Ising sawtooth chain, with J₁, J₂, J₃, J₄ and h

Each cell of an infinite sawtooth chain has spins a and b, each ±1. A prime marks a spin of the previous cell. The energy is the sum over cells of w = J₁aa′ + J₂(ab + ab′) + J₃bb′ + J₄aa′b′ − h(a + b). Bound the least energy per cell, E₀, over all sequences, for (J₁, J₂, J₃, J₄, h) = (1, 3, 3, −3, 2), (4, −5, 5, 5, 4) and (6, 5, 5, −4, 13).

Write a cell (a, b) as U = ++, X = +−, Y = −+ or D = −−. A sequence is a walk v → v′ on 4 states, the last cell, and w(x) is the cost of appending x. For any function u, u(v′) − u(v) telescopes, so E₀ ≥ min [w + u(v′) − u(v)] over all steps. Any cycle's mean cost is an upper bound, and the best u reaches the minimum mean cycle.

For (1, 3, 3, −3, 2), no step is cheaper than appending U to D, so E₀ ≥ −1 − 3 − 3 − 4 = −11. Howard's policy iteration chooses one step p from each state, at first the cheapest. It keeps the best cycle, reroutes the states that miss it, and solves u(v) = w − (cycle mean) + u(v′) along p. The next round takes the steps of least w + u(v′). The table gives each round's p, after rerouting, and its u.

v | w(U) | w(X) | w(Y) | w(D) | p₁ | u₁ | p₂ | u₂
U | 3 | −5 | −1 | 3 | X | −2 | X | 0
X | −3 | 1 | −7 | 9 | Y | −2 | Y | −1
Y | 7 | −1 | −5 | −1 | Y | 0 | D | 0
D | −11 | −7 | 1 | 17 | U | −8 | U | −5

Gaps are relative to the full range of the energy per cell, from the minimum to the maximum mean cycle, 23.
Round 1: repeating (Y) gives E₀ ≤ −5. The worst step, Y → D, gives E₀ ≥ −1 − 8 = −9, a gap of 17%.
Round 2: repeating (XYDU) gives E₀ ≤ −6. Take u = u₂. Then no excess Δ = w + u(v′) − u(v) + 6 is negative:

v | u | Δ(U) | Δ(X) | Δ(Y) | Δ(D)
U | 0 | 9 | 0 | 5 | 4
X | −1 | 4 | 7 | 0 | 11
Y | 0 | 13 | 4 | 1 | 0
D | −5 | 0 | 3 | 12 | 23

Δ vanishes along D → U → X → Y → D, which repeats (UXYD), so E₀ = J₄ − J₃ = −6. No other cycle ties. A cheapest fault, …(UXYD) UXYYD (UXYD)…, pays 1 on Y → Y. Now vary h ≥ 0 alone. As E₀ is concave, certificates at the crossings and limits (not shown) prove the whole table.

a ground state | E₀ | range
(XYD) | (2h − 19)/3 | 0 ≤ h ≤ 1/2
(UXYD) | −6 | 1/2 ≤ h ≤ 4
(UX) | −2 − h | 4 ≤ h ≤ 9
(U) | 7 − 2h | h ≥ 9

For (4, −5, 5, 5, 4), no step is cheaper than appending U to Y, so E₀ ≥ −4 − 10 + 5 − 5 − 8 = −22.

v | w(U) | w(X) | w(Y) | w(D) | p₁ | u₁ | p₂ | u₂
U | −4 | 4 | 6 | −6 | D | 0 | D | 0
X | −14 | 14 | −4 | 4 | U | −5 | Y | −10/3
Y | −22 | −14 | 24 | 12 | U | −13 | U | −32/3
D | −12 | 16 | −6 | 2 | U | −3 | Y | −16/3

Gaps are relative to the full range, 106/3.
Round 1: repeating (DU) gives E₀ ≤ −9. The worst step, D → Y, gives E₀ ≥ −6 − 13 + 3 = −16, a gap of 20%.
Round 2: repeating (DYU) gives E₀ ≤ −34/3. Take u = u₂. Then no excess Δ = w + u(v′) − u(v) + 34/3 is negative:

v | u | Δ(U) | Δ(X) | Δ(Y) | Δ(D)
U | 0 | 22/3 | 12 | 20/3 | 0
X | −10/3 | 2/3 | 76/3 | 0 | 40/3
Y | −32/3 | 0 | 14/3 | 106/3 | 86/3
D | −16/3 | 14/3 | 88/3 | 0 | 40/3

Δ vanishes along Y → U → D → Y, which repeats (UDY), so E₀ = (2J₂ − J₁ − J₃ − 3J₄)/3 = −34/3. No other cycle ties. A cheapest fault, …(UDY) XY (UDY)…, pays 14/3 on Y → X. Now vary J₂ alone.

a ground state | E₀ | range
(U) | 6 + 2J₂ | J₂ ≤ −21/2
(UDY) | (2J₂ − 24)/3 | −21/2 ≤ J₂ ≤ −3
(UDYX) | −10 | −3 ≤ J₂ ≤ −1
(UYX) | (−32 − 2J₂)/3 | −1 ≤ J₂ ≤ 11
(X) | 4 − 2J₂ | J₂ ≥ 11

For (6, 5, 5, −4, 13), no step is cheaper than appending U to D, so E₀ ≥ −6 − 5 − 4 − 26 = −41.

v | w(U) | w(X) | w(Y) | w(D) | p₁ | u₁ | p₂ | u₂
U | −9 | −3 | −7 | 19 | U | 0 | X | 0
X | −21 | 5 | −15 | 31 | U | −12 | U | −9
Y | −13 | −7 | −3 | 23 | U | −4 | X | −4
D | −41 | −15 | 5 | 51 | U | −32 | U | −29

Gaps are relative to the full range, 63.
Round 1: repeating (U) gives E₀ ≤ −9. A worst step, U → X, gives E₀ ≥ −3 − 12 = −15, a gap of 9.5%.
Round 2: repeating (XU) gives E₀ ≤ −12. Take u = u₂. Then no excess Δ = w + u(v′) − u(v) + 12 is negative:

v | u | Δ(U) | Δ(X) | Δ(Y) | Δ(D)
U | 0 | 3 | 0 | 1 | 2
X | −9 | 0 | 17 | 2 | 23
Y | −4 | 3 | 0 | 9 | 10
D | −29 | 0 | 17 | 42 | 63

Δ vanishes along X → U → X, which repeats (UX), so E₀ = J₁ − J₃ − h = −12. No other cycle ties. A cheapest fault, …(UX) UYX (UX)…, pays 1 on U → Y. Now vary h ≥ 0 alone.

a ground state | E₀ | range
(UD) | −11 | 0 ≤ h ≤ 12
(UX) | 1 − h | 12 ≤ h ≤ 16
(U) | 17 − 2h | h ≥ 16